Consistent marginals for a spin-(5/2, ½) Heisenberg strip with two sites and two triangles per cell

Each cell n ∈ ℤ has spins aₙ and bₙ of lengths 5/2 and ½ (ħ = 1), and

H = Σₙ [aₙ·bₙ + bₙ·aₙ₊₂ + 2 (aₙ·aₙ₊₁ + aₙ·aₙ₊₂)].

Bound the ground-state energy per cell, e, by requiring a cluster's density matrix to look translation invariant.

Gaps and percentages come from the printed, rounded numbers, unless stated otherwise.

On the consecutive sites a₁, b₁, a₂, b₂, a₃ (written a₁…a₃), sharing each term equally among its copies gives

K = (1/2) (a₁·b₁ + a₂·b₂) + b₁·a₃ + a₁·a₂ + a₂·a₃ + 2 a₁·a₃,

whose translates add up to H. The lowest sectors of K begin at −20.4924 for total spin ½ (8 multiplets), −20.450 for 3/2 (16) and −19.126 for 5/2 (21). So e ≥ −20.493 (bounds are verified and rounded outwards). Averaged over translations, the true state has the same reduced density matrix (marginal) on a₁b₁a₂ and a₂b₂a₃, and minimizing ⟨K⟩ under that condition raises the bound to −19.427. To see what matters, each row below requires one more operator to have the same mean on all its copies in the cluster. Each was picked for its gain and simplicity, from up to 13 tried at that step.

operator | copies' means in the previous optimal density matrix | e ≥ | part of the full gain so far | lost if only this row is dropped (from unrounded values)
aₙ·bₙ | 0.92, −1.73 | −19.5 | 93% | 70%
bₙ·aₙ₊₁ | 1.25, 0.13 | −19.462 | 97% | 5%
aₙ·aₙ₊₁ | −1.93, −2.72 | −19.456 | 97% | 1%
{bₙ·aₙ, aₙ·aₙ₊₁} (anticommutator) | 1.15, −1.27 | −19.446 | 98% | 0.9%

The multipliers of these conditions add terms that cancel between translates. Rounded, they give the certificate

K′ = 1.08 a₁·b₁ − 0.08 a₂·b₂ + b₁·a₃ + 1.02 a₁·a₂ + 0.98 a₂·a₃ + 2 a₁·a₃ + 0.4 b₁·a₂ − 0.4 b₂·a₃.

The multiplier of {bₙ·aₙ, aₙ·aₙ₊₁} rounds to zero. The lowest sectors of K′ begin at −19.317 for total spin ½, −19.471 for 3/2 and −19.230 for 5/2. So e ≥ −19.471. The last row's −19.446 uses the multipliers before rounding, and the full −19.427 uses all the conditions, in separate certificates.

Matrix-product states of bond dimension χ give e ≤ −14.802 (χ = 2), −15.379 (χ = 4), −15.723 (χ = 8), −16.187 (χ = 16) and −16.465 (χ = 32). The best product state found has −14.750, so the correlation energy is about 1.715. The table's three lower bounds impose no condition, equal means for the terms of H, and equal marginals. The gap from the third to −16.465 is given relative to the correlation energy.

best cluster tried of each length | states | no condition | terms of H | marginals | gap | time
a₁…a₃ | 864 | −20.493 | −19.5 | −19.427 | 173% | 1 s
a₁…b₃ | 1728 | −20.689 | −19.50001 | −19.343 | 168% | 0.6 s
a₁…a₄ | 10368 | −21.723 | −18.806 | −18.242 | 104% | 5 s

Hence −18.242 ≤ e ≤ −16.465. The lower bound comes from the marginals on a₁…a₄, by a separate certificate that is not printed. On a₁…a₄, operators outside H close 24% of the gap left at −18.806.

uncertified mean | optimum on 5 spins | on 7 | trial state
aₙ·bₙ | −0.348 | −0.191 | −0.463
bₙ·aₙ₊₂ | −0.698 | −0.556 | −0.433
aₙ·aₙ₊₁ | −2.456 | −1.484 | −2.145
aₙ·aₙ₊₂ | −6.734 | −7.264 | −5.640
bₙ·aₙ₊₁ | 1.133 | 1.036 | 1.191
{bₙ·aₙ, aₙ·aₙ₊₁} | −0.881 | 1.682 | 2.982

The optimum has entropy 2.29 bits on a₁…a₃ but 4.78 on a₁b₁a₂, a drop that no translation-invariant state can have. On a₁…a₄ the drop is 1.2 bits.

With coefficient g on O = aₙ·aₙ₊₁ + aₙ·aₙ₊₂, equal marginals within a₁…b₃ and freshly optimized trial states with χ ≤ 16 give:

g | e ≥ | e ≤ | product state | gap | ⟨O⟩ at the optimum | in the trial state
0.5 | −5.854 | −5.086 | −4.391 | 111% | −8.244 | −6.801
1 | −10.176 | −8.609 | −7.781 | 189% | −9.120 | −7.462
2 | −19.343 | −16.185 | −14.750 | 220% | −9.199 | −7.634
3 | −28.633 | −23.838 | −21.760 | 231% | −9.417 | −7.667
4 | −38.086 | −31.512 | −28.781 | 241% | −9.472 | −7.679